Bounds on the pair-binding energy of a 12-site piece of the triangular lattice in the attractive Hubbard model

The sites, with one orbital each, lie on a triangular grid:

       1   2
 3       4       5
   6       7   8   9
    10  11      12

The 14 nearest-neighbour bonds are 1–2, 7–8–9, 10–11, 1–4, 2–4, 3–6, 4–7, 5–8, 5–9, 6–10, 7–11, 8–12 and 9–12. The Hamiltonian is H = −t Σ hᵢⱼ + Σ εᵢnᵢ + U Σ nᵢ↑nᵢ↓, where hᵢⱼ = Σσ (c†ᵢσ cⱼσ + h.c.) hops along a bond. Here t = 1 and U = −1, so energies are in units of t. The site energy εᵢ is −2 on site 8, and 0 elsewhere.

E(N) is the lowest energy of this finite lattice model with N electrons and any spin. We bound Δ = E(14) + E(12) − 2E(13).

Bounds are rounded outwards (lower ones down, upper ones up). Differences and percentages come from the printed numbers.

The one-electron levels are −3.6518, −2.2022, −1.6855, −1.0347, −0.3392, 0, 0.2638, 0.7580, 1, 1.4255, 1.5025 and 1.9634, so 13 free electrons leave an open shell, with one in the orbital at 0.2638. Site by site, the frontier orbital is (0.18, 0.18, −0.37, −0.22, −0.19, 0.10, −0.29, 0.49, −0.44, 0.34, −0.19, −0.19) at 0.2638.

energy | N = 12 | N = 13 | N = 14 | second difference
free electrons | −17.8268 | −17.5630 | −17.2992 | 0.0000
least interaction energy | −6 | −6 | −7 | −1
best determinant found (upper bounds) | −21.038 | −21.301 | −21.698 | −0.134
Lanczos vector (upper bounds) | −21.243 | −21.477 | −21.880 | −0.169

The Lanczos vectors have spins 0, 1/2 and 0. To prove Δ < 0, a lower bound on E(13) must exceed the mean of its neighbours' upper bounds, −21.5615. For each N we minimize ⟨H⟩ over moments for which ⟨A†B⟩ is a positive semidefinite matrix and ⟨A†(Σnᵢ − N)⟩ = 0, averaging over the four permutations of the sites that preserve H, and verify the dual solution in interval arithmetic. For N = 13 every multiplet has a member with total Sᶻ = ½, so that is fixed too. Rung 0 draws A and B from 1, cᵢσ, nᵢ, nᵢ↑nᵢ↓, cᵢ↑cᵢ↓ and the spins Sᵢ, and each later rung adds a family, all together with adjoints, spin-rotated images and i ↔ j.

rung | added | most moments | seconds | E(12) ≥ | E(13) ≥ | E(14) ≥ | Δ ≥ | Δ ≤
0 | – | 635 | 0.3 | −23.827 | −23.563 | −24.299 | −5.172 | 4.003
1 | nᵢ↓cᵢ↑ on the 12 sites | 913 | 0.5 | −21.498 | −21.673 | −22.037 | −0.581 | 0.223
2 | c†ⱼ↓cᵢ↑cᵢ↓ on the 14 bonds | 1988 | 3.7 | −21.454 | −21.613 | −21.996 | −0.496 | 0.103
3 | nᵢcⱼ↑ on the 14 bonds | 3679 | 26 | −21.327 | −21.529 | −21.921 | −0.294 | −0.065

Rung 3 is the first to prove Δ < 0, so no chemical potential makes N = 13 the ground state. Moving one electron between two separate copies that hold 13 each lowers their total energy by 0.065 to 0.294. The last brackets on the three energies are 0.084, 0.052 and 0.041 wide, which makes that on Δ 0.229 wide, or 136% of the trial states' |Δ|.

Rung 2 gives these bounds when it is told less about the sector. With only the mean number fixed, it admits an equal mixture of 12 and 14 electrons, so no list of operators could prove Δ < 0.

rung 2 with | E(12) ≥ | E(13) ≥ | E(14) ≥ | Δ ≥ | Δ ≤
no condition on Sᶻ | −21.454 | −21.786 | −21.996 | −0.496 | 0.449
only ⟨Σnᵢ⟩ = N | −21.455 | −21.786 | −21.996 | −0.497 | 0.449

These are some of the last rung's uncertified moments, with the symmetry-averaged trial states' in brackets.

moment | N = 12 | N = 13 | N = 14
⟨n₁⟩ | 0.689 (0.681) | 0.712 (0.710) | 0.743 (0.740)
⟨n₃⟩ | 1.028 (0.984) | 1.167 (1.163) | 1.347 (1.353)
⟨n₄⟩ | 0.745 (0.736) | 0.780 (0.775) | 0.808 (0.797)
⟨n₅⟩ | 1.286 (1.391) | 1.419 (1.447) | 1.472 (1.477)
⟨n₆⟩ | 0.999 (1.004) | 0.991 (0.980) | 0.975 (0.959)
⟨n₇⟩ | 0.995 (0.967) | 1.066 (1.067) | 1.191 (1.202)
⟨n₈⟩ | 1.519 (1.480) | 1.696 (1.696) | 1.886 (1.897)
Σ⟨nᵢ↑nᵢ↓⟩ | 3.791 (3.656) | 4.216 (4.124) | 4.869 (4.804)

Around other electron numbers, rung 2 gives:

N | E(N) ≥ | E(N) ≤ | Δ ≥ | trial Δ | Δ ≤
9 | −19.611 | −19.510 | – | – | –
10 | −20.486 | −20.345 | 0.268 | 0.614 | 0.896
11 | −20.811 | −20.566 | −0.808 | −0.456 | 0.034
12 | −21.454 | −21.243 | 0.062 | 0.443 | 0.865
13 | −21.613 | −21.477 | −0.496 | −0.169 | 0.103
14 | −21.996 | −21.880 | 0.399 | 0.659 | 0.891
15 | −21.748 | −21.624 | −0.467 | −0.203 | 0.045
16 | −21.719 | −21.571 | 0.235 | 0.541 | 0.837
17 | −21.159 | −20.977 | – | – | –